Beyond T2 with three-electron density matrices: nitrosyl fluoride (FNO) with N–F at 2.9 Å, (6e, 6o)

The model geometry is Cs, with these bond lengths in Å: N–F 1.45; N–O 1.14. Angle: O–N–F 111°. From there N–F is set to 2.9 Å, the pieces moving rigidly. H is the Coulomb Hamiltonian of 6 electrons in the 6 natural orbitals of a ¹A′ CASSCF/cc-pVDZ solution, with 9 inner orbitals (8 a′, 1 a″) kept full. This finite model is defined by its integrals in double precision, and its lower bounds say nothing about the continuum.

Orbitals (Cs labels; main atomic weights):
1 (a′): σ(N–O); O 2p 55%, N 2p 41%
2 (a″): π(N–O); O 2p 61%, N 2p 38%
3 (a′): σ(N–F); F 2p 53%, N 2p 36%
4 (a′): σ*(N–F); F 2p 47%, N 2p 40%
5 (a″): π*(N–O); N 2p 60%, O 2p 37%
6 (a′): σ*(N–O); N 2p 37%, O 2p 27%, N 2s 15%

The determinant Φ with occupations |222000⟩ lies at −228.3772 hartree. E is H's lowest singlet eigenvalue, in millihartree (mEh) from there, and −E will be called the correlation energy. How much of the gap that the two-electron conditions leave do the four three-electron conditions close, and which of them matter?

Energy bounds are rounded outwards (lower ones down, upper ones up). The gaps and percentages that follow come from the printed numbers.

⟨H⟩ is linear in the one- and two-electron density matrices (the moments), so its minimum under conditions that every state obeys is a lower bound, here certified in interval arithmetic. The minimizing moments are called the optimum. With annihilators a, occupations n = a†a and their total N, ⟨B†B⟩ ≥ 0 for any linear combination B of monomials aa (D), a†a† (Q) or a†a (G). For aaa (T1) or a†aa (T2), the three-electron terms cancel in ⟨B†B + BB†⟩ ≥ 0. The moments are spin-invariant, and obey the sum rules ⟨X(N − 6)⟩ = ⟨XS_z⟩ = 0 for X = 1 or a†a.

Full CI (95 ¹A′ functions) gives a state Ψ with the leading weights |222000⟩ 0.558, |220200⟩ 0.397, |202020⟩ 0.016, |200220⟩ 0.011, |112011⟩ 0.0068, |110211⟩ 0.0048. With such a weight, Φ may lie well above the Hartree–Fock determinant, which would make relative gaps look smaller. Ψ proves E ≤ −333.0429 and is numerically exact, so a lower bound's gap to that is its own slack. With two-electron moments alone:
conditions | E ≥ | gap | gap over −E | seconds
DQG | −337.29 | 4.2471 | 1.3% | 0.07
DQG+T1 | −334.549 | 1.5061 | 0.45% | 0.1
DQG+T1+T2 | −333.2348 | 0.1919 | 0.058% | 0.6

T1 and T2 each ask only that a sum of two squares be positive. With three-electron moments as further unknowns, each square can be held positive alone: ⟨B†B⟩ ≥ 0 for B of type aaa (D3) and a†a†a† (Q3), which add up to T1, and a†aa (E3) and a†a†a (F3), which add up to T2. The sum rules, now also with X = a†a†aa, tie the 20 electron triples to the 15 pairs. The unknowns grow from 204 to 1,579, and the new conditions are matrices of these sizes, by spatial symmetry.
operators | a′ | a″
D3, Q3, spin 1/2 | 36 | 34
D3, Q3, spin 3/2 | 8 | 12
E3, F3, spin 1/2 | 112 | 104
E3, F3, spin 3/2 | 44 | 46

Each line below adds some of them to DQG+T1+T2. An eigenvalue is the least value of a condition's mean square over B with coefficients of norm 1, and the last column has those below −10⁻⁵ of the conditions left out, at the optimum found. That optimum is uncertified. Its three-electron moments do not enter ⟨H⟩ and need not be unique, so one violated inequality can sometimes be mended at no cost, even where the whole condition cannot.
added | E ≥ | gap over −E | share of the DQG+T1+T2 gap closed | seconds | eigenvalues
D3 and Q3 | −333.2343 | 0.057% | 0.3% | 3.6 | E3 −0.0044, F3 −0.0044
E3 | −333.0464 | 0.0011% | 98% | 4.7 | Q3 −0.00011, F3 −0.00011
F3 | −333.0477 | 0.0014% | 97% | 4.9 | D3 −0.00014, E3 −0.00016
E3 and F3 | −333.0441 | 0.00036% | 99.4% | 5.3 | –
all four | −333.0440 | 0.00033% | 99.4% | 5.6 | –

With D3 and Q3, the optimum violates F3, for example on orbitals 1 [σ(N–O)], 2 [π(N–O)], 3 [σ(N–F)], 4 [σ*(N–F)], 5 [π*(N–O)] and 6 [σ*(N–O)]. Take B₁ = a†₄↑a†₆↑a₃↑, B₂ = a†₃↓a†₆↑a₄↓ and B₃ = a†₁↓a†₂↑a₅↓.
rounded mean of | Ψ | optimum
B₁†B₁ = n₃↑(1−n₄↑)(1−n₆↑) = n₃↑ − n₃↑n₄↑ − n₃↑n₆↑ + n₃↑n₄↑n₆↑ | 0.5780 | 0.5772
B₂†B₂ = (1−n₃↓)n₄↓(1−n₆↑) | 0.4107 | 0.4109
B₃†B₃ = (1−n₁↓)(1−n₂↑)n₅↓ | 0.0008 | 0.0006
B₁†B₂ = (1−n₆↑)a†₃↑a†₃↓a₄↓a₄↑ | −0.4871 | −0.4867
B₁†B₃ = a†₃↑a₆↑a₄↑a†₁↓a†₂↑a₅↓ = −a†₁↓a†₂↑a†₃↑a₆↑a₅↓a₄↑ | 0.0000 | 0.0034
B₂†B₃ = a†₄↓a₆↑a₃↓a†₁↓a†₂↑a₅↓ = −a†₁↓a†₂↑a†₄↓a₆↑a₅↓a₃↓ | 0.0000 | 0.0001
For B = 4B₁ + 5B₂ − 6B₃, the last column gives ⟨B†B⟩ = 16×0.5772 + 25×0.4109 + 36×0.0006 − 40×0.4867 − 48×0.0034 − 60×0.0001 = −0.1079, against 0.0603 in Ψ. T2 lets this pass, because the optimum's ⟨BB†⟩ is about 35, which makes up for it. Imposing this 3×3 block alone gains next to nothing.

With E3, the optimum violates F3, for example on orbitals 1 [σ(N–O)], 2 [π(N–O)], 4 [σ*(N–F)], 5 [π*(N–O)] and 6 [σ*(N–O)]. Take B₁ = a†₆↑a†₆↓a₄↓, B₂ = a†₅↑a†₅↓a₄↓, B₃ = a†₂↑a†₂↓a₄↓ and B₄ = a†₁↑a†₁↓a₄↓.
rounded mean of | Ψ | optimum
B₁†B₁ = n₄↓(1−n₆↑)(1−n₆↓) = n₄↓ − n₄↓n₆↑ − n₄↓n₆↓ + n₄↓n₆↑n₆↓ | 0.408606 | 0.408598
B₂†B₂ = n₄↓(1−n₅↑)(1−n₅↓) | 0.398649 | 0.398678
B₃†B₃ = (1−n₂↑)(1−n₂↓)n₄↓ | 0.011597 | 0.011537
B₄†B₄ = (1−n₁↑)(1−n₁↓)n₄↓ | 0.001949 | 0.001893
B₁†B₂ = n₄↓a†₅↑a†₅↓a₆↓a₆↑ | 0.001184 | 0.001204
B₁†B₃ = n₄↓a†₂↑a†₂↓a₆↓a₆↑ | −0.005347 | −0.005431
B₁†B₄ = n₄↓a†₁↑a†₁↓a₆↓a₆↑ | −0.027543 | −0.027546
B₂†B₃ = n₄↓a†₂↑a†₂↓a₅↓a₅↑ | −0.067556 | −0.067524
B₂†B₄ = n₄↓a†₁↑a†₁↓a₅↓a₅↑ | −0.004627 | −0.004593
B₃†B₄ = n₄↓a†₁↑a†₁↓a₂↓a₂↑ | 0.001108 | 0.001063
For B = 2B₁ + 3B₂ + 17B₃ + 24B₄, the last column gives ⟨B†B⟩ = 4×0.408598 + 9×0.398678 + 289×0.011537 + 576×0.001893 + 12×0.001204 − 68×0.005431 − 96×0.027546 − 102×0.067524 − 144×0.004593 + 816×0.001063 = −0.033653, against 0.050034 in Ψ. T2 lets this pass, because the optimum's ⟨BB†⟩ is about 480, which makes up for it. Imposing this 4×4 block alone gains next to nothing.

With F3, the optimum violates E3, for example on orbitals 1 [σ(N–O)], 3 [σ(N–F)], 4 [σ*(N–F)], 5 [π*(N–O)] and 6 [σ*(N–O)]. Take B₁ = a†₅↓a₁↓a₁↑, B₂ = a†₅↓a₃↓a₃↑, B₃ = a†₅↓a₄↓a₄↑ and B₄ = a†₅↓a₆↓a₆↑.
rounded mean of | Ψ | optimum
B₁†B₁ = n₁↑n₁↓(1−n₅↓) = n₁↑n₁↓ − n₁↑n₁↓n₅↓ | 0.955513 | 0.955504
B₂†B₂ = n₃↑n₃↓(1−n₅↓) | 0.564027 | 0.564012
B₃†B₃ = n₄↑n₄↓(1−n₅↓) | 0.400989 | 0.400997
B₄†B₄ = (1−n₅↓)n₆↑n₆↓ | 0.004312 | 0.004313
B₁†B₂ = (1−n₅↓)a†₁↑a†₁↓a₃↓a₃↑ | 0.000452 | 0.000551
B₁†B₃ = (1−n₅↓)a†₁↑a†₁↓a₄↓a₄↑ | −0.000534 | −0.000651
B₁†B₄ = (1−n₅↓)a†₁↑a†₁↓a₆↓a₆↑ | −0.062898 | −0.062901
B₂†B₃ = (1−n₅↓)a†₃↑a†₃↓a₄↓a₄↑ | −0.475564 | −0.475560
B₂†B₄ = (1−n₅↓)a†₃↑a†₃↓a₆↓a₆↑ | −0.000109 | 0.000219
B₃†B₄ = (1−n₅↓)a†₄↑a†₄↓a₆↓a₆↑ | 0.000104 | −0.000297
For B = B₁ + 21B₂ + 25B₃ + 15B₄, the last column gives ⟨B†B⟩ = 0.955504 + 441×0.564012 + 625×0.400997 + 225×0.004313 + 42×0.000551 − 50×0.000651 − 30×0.062901 − 1050×0.475560 + 630×0.000219 − 750×0.000297 = −0.040872, against 0.052219 in Ψ. T2 lets this pass, because the optimum's ⟨BB†⟩ is about 7.4, which makes up for it. Imposing this 4×4 block alone gains next to nothing.

The optima can be compared with Ψ. In this selection, n with no arrow counts both spins, and S is an orbital's spin.
rounded mean of | Ψ | all four | DQG+T1+T2 | DQG
n₁ | 1.979 | 1.979 | 1.978 | 1.976
n₂ | 1.931 | 1.931 | 1.931 | 1.923
n₃ | 1.169 | 1.169 | 1.168 | 1.168
n₄ | 0.831 | 0.831 | 0.832 | 0.830
n₅ | 0.069 | 0.069 | 0.069 | 0.080
n₆ | 0.021 | 0.021 | 0.022 | 0.023
a†₄↑a†₄↓a₃↓a₃↑ | −0.492 | −0.492 | −0.492 | −0.491
a†₅↑a†₅↓a₂↓a₂↑ | −0.163 | −0.163 | −0.163 | −0.171
a†₆↑a†₆↓a₁↓a₁↑ | −0.066 | −0.066 | −0.067 | −0.071
S₁·S₆ | −0.008 | −0.008 | −0.008 | −0.008
S₂·S₅ | −0.008 | −0.008 | −0.007 | −0.005

So −333.0440 ≤ E ≤ −333.0429. The three-electron conditions divide the gap by about 0.1919/0.0011 = 174, for 9.3 times the run time.